A one-dimensional cluster A₆B with contact forces

The real line holds six bosons A of mass 1 and one particle B of mass 1. H = Σpᵢ²/2mᵢ + Σgᵢⱼδ(xᵢ − xⱼ) over 21 pairs (ħ = 1), where g(AA) = −2 and g(AB) = −1. Is A₆B stable, and where is the bottom E of its spectrum?

Decimal bounds, including those on the margin of stability, are rounded outwards (lower ones down, upper ones up). Percentages come from the printed bounds.

A pair of reduced mass μ has the cusp exp(−κ|x|), with κ = −μg: κ(AA) = 2 × 1/2 = 1 and κ(AB) = 1 × 1/2 = 1/2. So A₂ is bound at −½ × 1 × 2 = −1 and AB is bound at −½ × 1/2 × 1 = −1/4.

Hall–Post: the internal kinetic energy is the sum of the pairs' relative ones with weights (mᵢ + mⱼ)/7, and each weight divides that pair's energy. That gives E ≥ −15 × 1/(2/7) − 6 × (1/4)/(2/7) = −231/4 = −57.7500.

Barta: E is at least the least Hψ/ψ of any positive ψ. The product ψ of the 21 cusps cancels every δ, and decays in each gap at the rate a = Σκ of the pairs spanning it. With vᵢ = −∂ᵢ ln ψ/mᵢ, the four orderings up to reflection have
ordering | a | v | Hψ/ψ = −Σ½mv² | probability
AAAAAAB | 11/2, 9, 21/2, 10, 15/2, 3 | −11/2, −7/2, −3/2, 1/2, 5/2, 9/2, 3 | −121/8 − 49/8 − 9/8 − 1/8 − 25/8 − 81/8 − 9/2 = −161/4 | 231/512
AAAAABA | 11/2, 9, 21/2, 10, 15/2, 11/2 | −11/2, −7/2, −3/2, 1/2, 5/2, 2, 11/2 | −121/8 − 49/8 − 9/8 − 1/8 − 25/8 − 2 − 121/8 = −171/4 | 63/256
AAAABAA | 11/2, 9, 21/2, 10, 9, 11/2 | −11/2, −7/2, −3/2, 1/2, 1, 7/2, 11/2 | −121/8 − 49/8 − 9/8 − 1/8 − 1/2 − 49/8 − 121/8 = −177/4 | 105/512
AAABAAA | 11/2, 9, 21/2, 21/2, 9, 11/2 | −11/2, −7/2, −3/2, 0, 3/2, 7/2, 11/2 | −121/8 − 49/8 − 9/8 − 9/8 − 49/8 − 121/8 = −179/4 | 25/256
The least value, in AAABAAA, proves E ≥ −179/4 = −44.7500. The probabilities go as 1/Πa, halved for AAABAAA with no separate mirror image, and averaging gives E ≤ −337/8 = −42.1250.

The v need not be a gradient. Squaring ∂ᵢ + mᵢvᵢ proves E ≥ −max Σ½mv² whenever the separation speeds of two neighbours, before and after their exchange, add up to at least −2g: 4 for AA and 2 for AB. The optimum rounds to this, with v reversed and negated in mirror images.
ordering | v | Σ½mv²
AAAAAAB | −5.59, −3.59, −1.59, 0.41, 2.41, 4.41, 3.52 | 42.2395
AAAAABA | −5.52, −3.52, −1.52, 0.48, 2.48, 2.35, 5.24 | 42.26605
AAAABAA | −5.45, −3.45, −1.45, 0.55, 1.17, 3.3, 5.3 | 42.17945
AAABAAA | −5.38, −3.38, −1.38, 0, 1.38, 3.38, 5.38 | 42.2732
In AAAAAAB, for instance, AA has 2 × 2 = 4 and AB has −0.89 + 2.89 = 2 with AAAAABA. Hence E ≥ −42.2732.

For an upper bound, let the rate in a gap depend freely on the two groups that it separates: a = 5.5 for A–A₅B, 3.4 for B–A₆, 9 for A₂–A₄B, 7.7 for AB–A₅, 10.5 for A₃–A₃B and 10.1 for A₂B–A₄.
ordering | probability, rounded to sum to 1 | v | Σ½mv² | contacts Σga
AAAAAAB | 0.4164 | −5.5, −3.5, −1.5, 0.4, 2.4, 4.3, 3.4 | 40.36 | −11 − 18 − 21 − 20.2 − 15.4 − 3.4 = −89
AAAAABA | 0.2574 | −5.5, −3.5, −1.5, 0.4, 2.4, 2.2, 5.5 | 42.88 | −11 − 18 − 21 − 20.2 − 7.7 − 5.5 = −83.4
AAAABAA | 0.2203 | −5.5, −3.5, −1.5, 0.4, 1.1, 3.5, 5.5 | 44.31 | −11 − 18 − 21 − 10.1 − 9 − 11 = −80.1
AAABAAA | 0.1059 | −5.5, −3.5, −1.5, 0, 1.5, 3.5, 5.5 | 44.75 | −11 − 18 − 10.5 − 10.5 − 18 − 11 = −79
The unrounded entries give E ≤ −42.1954, and sums of 3, 8 and 24 such functions, which lack in–out correlation between identical particles, give −42.2029, −42.2051 and −42.2070 (0.99 s).

Against E ≤ −42.2070, relative gaps are 37% for Hall–Post, 6.0% for Barta and 0.070% for the unrounded v, whose bound is −42.2364 (20 ms). Uncertified, the optimum's multipliers (and the trial state) give probability 0.392 (0.408) to AAAAAAB, 0.264 (0.259) to AAAAABA and 0.232 (0.225) to AAAABAA, the trial state's three likeliest orderings, while ⟨δ⟩ is 2.44 (2.44) for AA and 1.88 (1.89) for AB.

The same bound on the fragments gives thresholds of −35 for B + A₆, at least −25.0751 for A + A₅B, −81/4 for AB + A₅, at least −14.2958 for A₂ + A₄B, at least −11.8832 for A₂B + A₄ and at least −9.8985 for A₃ + A₃B. So A₆B is stable, by at least 7.2070 and at most 7.2364, against B + A₆.